Ground-state bootstrap of three planar rotors with nematic coupling

The angles φⱼ have period 2π, and nⱼ = −i ∂/∂φⱼ has no cut-off. H = n₁² + n₂² + 0.5n₃² + V, with
  V = −4 cos 3φ₂ − cos 3φ₃ − 6 cos(2φ₁ − 2φ₃) − 6 cos(2φ₂ − 2φ₃).
Bound the ground energy E₀ on both sides.

Bounds are rounded outwards (lower ones down, upper ones up). Gaps and growth factors come from the printed numbers.

The ground state is invariant under φ₁ → φ₁ + π and (φ₁, φ₂, φ₃) → (−φ₁, −φ₂, −φ₃). For an angle θ, write i[H, θ] = 2κm with [θ, m] = i, and V′ = i[m, V]. The stationarity of m sin tθ is the recursion 2κt⟨m cos tθ m⟩ = ⟨V′ sin tθ⟩ − ½κt³⟨cos tθ⟩. For instance, at t = 1:
  θ = 2φ₁ − 2φ₃: κ = 6, m = (2n₁ − n₃)/6, V′ = −0.5 sin 3φ₃ + 6 sin(2φ₁ − 2φ₃) + 2 sin(2φ₂ − 2φ₃)
    ⟨m cos θ m⟩ = (12 + ⟨cos(2φ₁ + φ₃)⟩ − 12⟨cos(2φ₁ − 2φ₃)⟩ + 4⟨cos(2φ₁ − 2φ₂)⟩ − ⟨cos(2φ₁ − 5φ₃)⟩ − 12⟨cos(4φ₁ − 4φ₃)⟩ − 4⟨cos(2φ₁ + 2φ₂ − 4φ₃)⟩)/48
  θ = 3φ₂: κ = 9, m = (1/3)n₂, V′ = 4 sin 3φ₂ + 4 sin(2φ₂ − 2φ₃)
    ⟨m cos θ m⟩ = (4 − 9⟨cos 3φ₂⟩ + 4⟨cos(φ₂ + 2φ₃)⟩ − 4⟨cos 6φ₂⟩ − 4⟨cos(5φ₂ − 2φ₃)⟩)/36
  θ = 2φ₂ − 2φ₃: κ = 6, m = (2n₂ − n₃)/6, V′ = 4 sin 3φ₂ − 0.5 sin 3φ₃ + 2 sin(2φ₁ − 2φ₃) + 6 sin(2φ₂ − 2φ₃)
    ⟨m cos θ m⟩ = (12 + ⟨cos(2φ₂ + φ₃)⟩ + 8⟨cos(φ₂ + 2φ₃)⟩ + 4⟨cos(2φ₁ − 2φ₂)⟩ − 12⟨cos(2φ₂ − 2φ₃)⟩ − 8⟨cos(5φ₂ − 2φ₃)⟩ − ⟨cos(2φ₂ − 5φ₃)⟩ − 4⟨cos(2φ₁ + 2φ₂ − 4φ₃)⟩ − 12⟨cos(4φ₂ − 4φ₃)⟩)/48

For a real periodic F, H is the local energy ε = (H exp F)/exp F plus a positive form in the operators ∂ⱼ − ∂ⱼF. Take
  F = 0.31 cos 3φ₂ + 0.2 cos 3φ₃ + 0.56 cos(2φ₁ − 2φ₃) + 0.36 cos(2φ₂ − 2φ₃)
  ∂₁F = −1.12 sin(2φ₁ − 2φ₃)
  ∂₂F = −0.93 sin 3φ₂ − 0.72 sin(2φ₂ − 2φ₃)
  ∂₃F = −0.6 sin 3φ₃ + 1.12 sin(2φ₁ − 2φ₃) + 0.72 sin(2φ₂ − 2φ₃)
  ε = −1.85205 − 0.336 cos(2φ₁ + φ₃) − 1.21 cos 3φ₂ − 0.216 cos(2φ₂ + φ₃) − 0.6696 cos(φ₂ + 2φ₃) − 0.1 cos 3φ₃ − 2.64 cos(2φ₁ − 2φ₃) − 0.4032 cos(2φ₁ − 2φ₂) − 3.84 cos(2φ₂ − 2φ₃) + 0.43245 cos 6φ₂ + 0.09 cos 6φ₃ + 0.336 cos(2φ₁ − 5φ₃) + 0.6696 cos(5φ₂ − 2φ₃) + 0.216 cos(2φ₂ − 5φ₃) + 0.9408 cos(4φ₁ − 4φ₃) + 0.4032 cos(2φ₁ + 2φ₂ − 4φ₃) + 0.3888 cos(4φ₂ − 4φ₃)
A sum of squares proves ε ≥ −8.9, so E₀ ≥ −8.9.

At level L, an operator O combines products of up to L of V's exponentials, and of up to L − 1 with one nⱼ. Every state has ⟨O†O⟩ ≥ 0, and the ground state is stationary and has ⟨O†[H, O]⟩ ≥ 0 too. The least and greatest ⟨H⟩ that they allow bound E₀, by exactly checked semidefinite duals. The gap is from the lower bound to the best trial energy, relative to the energy gained from V, −E₀ ≈ 6.30.

L | operators | lower, from ⟨O†O⟩ alone | lower | upper | gap | seconds
1 | 12 | −8.02 | −7.49 | none | 0.19 | 0.06
2 | 68 | −6.48 | −6.372 | −1.05 | 0.011 | 11

Trial states give E₀ ≤ −5.66 (a product state) and E₀ ≤ −6.302 (all |nⱼ| ≤ 13). With constraints left out at level 2:

restriction | lower | distance from the best trial energy grows by
only multiples of one term's angle | −6.45 | ×2.1
⟨O†[H, O]⟩ ≥ 0 only at level 1, stationarity kept | −6.46 | ×2.3
no new operator uses 3φ₃ | −6.45 | ×2.1

The constraints bound other means too. The last two columns are uncertified.

mean of | certified at level 2, with ⟨H⟩ ≤ the trial energy | an optimum of ⟨O†O⟩ ≥ 0 at level 1 | product state
cos(2φ₁ − 2φ₃) | [0.594, 0.668] | 0.66 | 0.56
cos(2φ₂ − 2φ₃) | [0.664, 0.711] | 0.70 | 0.67
cos 3φ₂ | [0.502, 0.569] | 0.59 | 0.59
cos 3φ₃ | [0.45, 0.60] | 0.62 | 0.69

Second-order perturbation theory gives −7.000, which is provably too low. The harmonic approximation min V + ½Σω, with min V ≈ −17 and ω ≈ 3.63, 8.64, 11.71, gives −5.01, which is provably too high.